Ground-space overlaps and the gap of a 5-state chain with a matrix-product ground state

On an infinite chain with the states |0⟩, |1⟩, |2⟩, |3⟩, |4⟩, Ω has amplitudes ⋯A(s₁)A(s₂)⋯, where
A(0) = [[1,0,0], [0,0,0], [0,0,−1]]
A(1) = [[0,1,0], [0,0,−1], [0,1,0]]
A(2) = [[0,1,0], [−1,0,0], [0,0,0]]
A(3) = [[1,0,0], [0,0,0], [1,0,−1]]
A(4) = [[1,0,−1], [0,1,0], [0,0,0]]
In H = Σhᵢ, each h projects 2 adjacent sites on the kernel of their density matrix in Ω. Bound the bulk gap Δ.

All bounds are rounded outwards (lower ones down, upper ones up). Percentages come from the printed bounds.

The entries of A(s₁)A(s₂) give the 2-site states that occur in Ω:
(1,1): |00⟩ + |03⟩ + |04⟩ − |12⟩ − |22⟩ + |30⟩ + |33⟩ + |34⟩ + |40⟩ + |44⟩
(1,2): |01⟩ + |02⟩ + |14⟩ + |24⟩ + |31⟩ + |32⟩ + |42⟩
(1,3): −|04⟩ − |11⟩ − |21⟩ − |34⟩ + |40⟩ + |43⟩ − |44⟩
(2,1): −|13⟩ − |20⟩ − |23⟩ − |24⟩ − |42⟩
(2,2): −|11⟩ − |21⟩ − |22⟩ + |44⟩
(2,3): |10⟩ + |13⟩ + |24⟩ − |41⟩
(3,1): −|03⟩ − |12⟩ + |30⟩ + |34⟩
(3,2): −|01⟩ + |14⟩ + |32⟩
(3,3): |00⟩ + |03⟩ − |11⟩ + |30⟩ + |33⟩ − |34⟩
They span 9 of 25 dimensions. Products of length 2 span all 3×3 matrices and 3 sites have exactly 9 zero-energy states. So on any longer stretch those differ only by their end indices, and Ω is the infinite chain's only one.

Lower bounds. Let εₘ be the least nonzero level of m consecutive terms with open ends. Terms more than 1 apart commute, so their products are ≥ 0, and ‖h‖ ≤ 1. Squaring the block and adding its translates, as Knabe did, then gives Δ ≥ (mεₘ − 1)/(m − 1), which no length below makes positive. A semidefinite program also looks for a γ for which H² − γH splits into positive m-term pieces and positive distant products, so Δ ≥ γ.
m | largest matrix | εₘ ≥ | unknowns in the program | γ | seconds
2 | 63 | 0.0753 | 72 | fails (≈ −0.58) | 0.08
3 | 313 | 0.0947 | – | not run | 0.09

The transfer map E(X) = ΣA(s)XA(s)ᵀ is [[3,−1,2,−1,1], [1,−2,1,0,0], [1,0,1,0,1], [1,0,1,−2,0], [1,−1,1,−1,2]] on X₁₁,X₁₃,X₂₂,X₃₁,X₃₃ and [[1,−1,−1,−1], [−1,1,−1,−1], [0,0,0,−1], [0,0,−1,0]] on X₁₂,X₂₁,X₂₃,X₃₂. From (x + 2)(x + 1)x(x − 1)(x − 2)(x − 4)(x³ − 3x + 1) = 0 its top eigenvalue is λ = 4, with left eigenvector L = [[16,0,−5], [0,12,0], [−5,0,14]] and right R = [[4,0,1], [0,2,0], [1,0,2]]. The next in modulus is 2, so the correlation length is 1.44.

Inner products of n-site ground states are entries of Eⁿ, here block by block:
E²: [[10,−2,7,−2,7], [2,3,1,−1,2], [5,−2,4,−2,4], [2,−1,1,3,2], [4,−1,3,−1,6]]; [[2,−2,1,1], [−2,2,1,1], [0,0,1,0], [0,0,0,1]]
E³: [[40,−13,30,−13,31], [11,−10,9,−2,7], [19,−5,14,−5,17], [11,−2,9,−10,7], [19,−8,15,−8,19]]; [[4,−4,−1,−1], [−4,4,−1,−1], [0,0,0,−1], [0,0,−1,0]]
They fix δ = ‖G_XY G_YZ − G_XYZ‖, where G projects on the zero-energy states of adjacent stretches X, Y, Z. Following Fannes, Nachtergaele and Werner, cover the chain by blocks XY of m terms, s = |X| = |Z| sites apart. Each is at least εₘ(1 − G), and those projectors add up to an operator with gap at least 1 − 2δ. Averaging over the s placements gives Δ ≥ (s/m)εₘ(1 − 2δ):
2+1+2 sites: δ ≤ 0.717, no bound
2+2+2 sites: δ ≤ 0.286, Δ ≥ (2/3)·0.0947·0.428 ≥ 0.0270
Nachtergaele's martingale method instead sorts an excitation by the leftmost site Z at which it leaves the ground space. If YZ has n sites and m terms, X is infinite and δ√n < 1, then Δ ≥ εₘ(1 − δ√n)²/m:
∞+2+1 sites: δ ≤ 0.312, δ√3 ≤ 0.541, Δ ≥ 0.0753·0.459²/2 ≥ 0.00793
∞+3+1 sites: δ ≤ 0.169, δ√4 ≤ 0.338, Δ ≥ 0.0947·0.662²/3 ≥ 0.0138

One site has density matrix [[102,0,0,68,43], [0,64,34,0,0], [0,34,80,0,0], [68,0,0,90,28], [43,0,0,28,88]]/424. A single mode Σₓe^(ikx)(Oₓ − ⟨O⟩)Ω is orthogonal to Ω, so Δ is at most its energy f/S, where f and S are the Fourier sums over all x of ⟨O₀†HOₓ⟩ and of the connected Cₓ = ⟨O₀†Oₓ⟩. Cₓ and S come from unrounded values. The 9 best distinct bounds from the |s⟩⟨t|, with k the best multiple of π/2 or π/3 for each O:
O | ⟨O⟩ | C₀, C₁, C₂ | f | k | S | Δ ≤
|0⟩⟨0| | 51/212 | 0.183, −0.00952, 0.00934 | 0.201 + 0.0105 cos k | π | 0.237 | 0.804
|1⟩⟨0| | 0 | 51/212, 0, 7/6784 | 0.274 + 0.0653 cos k | π | 0.240 | 0.870
|1⟩⟨3| | 0 | 45/212, 0, 9/6784 | 0.2028 + 0.01692 cos k | π | 0.2112 | 0.881
|2⟩⟨0| | 0 | 51/212, 0, 43/6784 | 0.256 − 0.0363 cos k | 0 | 217/795 | 0.805
|2⟩⟨4| | 0 | 11/53, 17/424, 35/1696 | 0.2456 + 0.02453 cos k | 0 | 157/424 | 0.730
|3⟩⟨2| | 0 | 10/53, 0, 23/1696 | 0.220 + 0.0255 cos k | π | 547/2544 | 0.905
|3⟩⟨4| | 7/106 | 0.203, −0.0108, 0.0148 | 0.2285 + 0.01886 cos k | π | 29/106 | 0.767
|4⟩⟨2| | 0 | 10/53, 17/424, 35/1696 | 0.2006 + 0.03471 cos k | 0 | 149/424 | 0.670
|4⟩⟨3| | 7/106 | 584/2809, −0.0108, 0.0148 | 0.2223 − 0.002569 cos k | π | 59/212 | 0.809
Optimizing a plane wave of one tensor that replaces the A's on 1, 2, 3 sites (36, 180, 900 parameters, 5 s) gives Δ ≤ 0.106, 0.0870, 0.0848 at k = 0.

So 0.0270 ≤ Δ ≤ 0.0848, a width of 68% of the upper bound. Overlapping blocks reach 32% of the upper bound, and the martingale method 16%.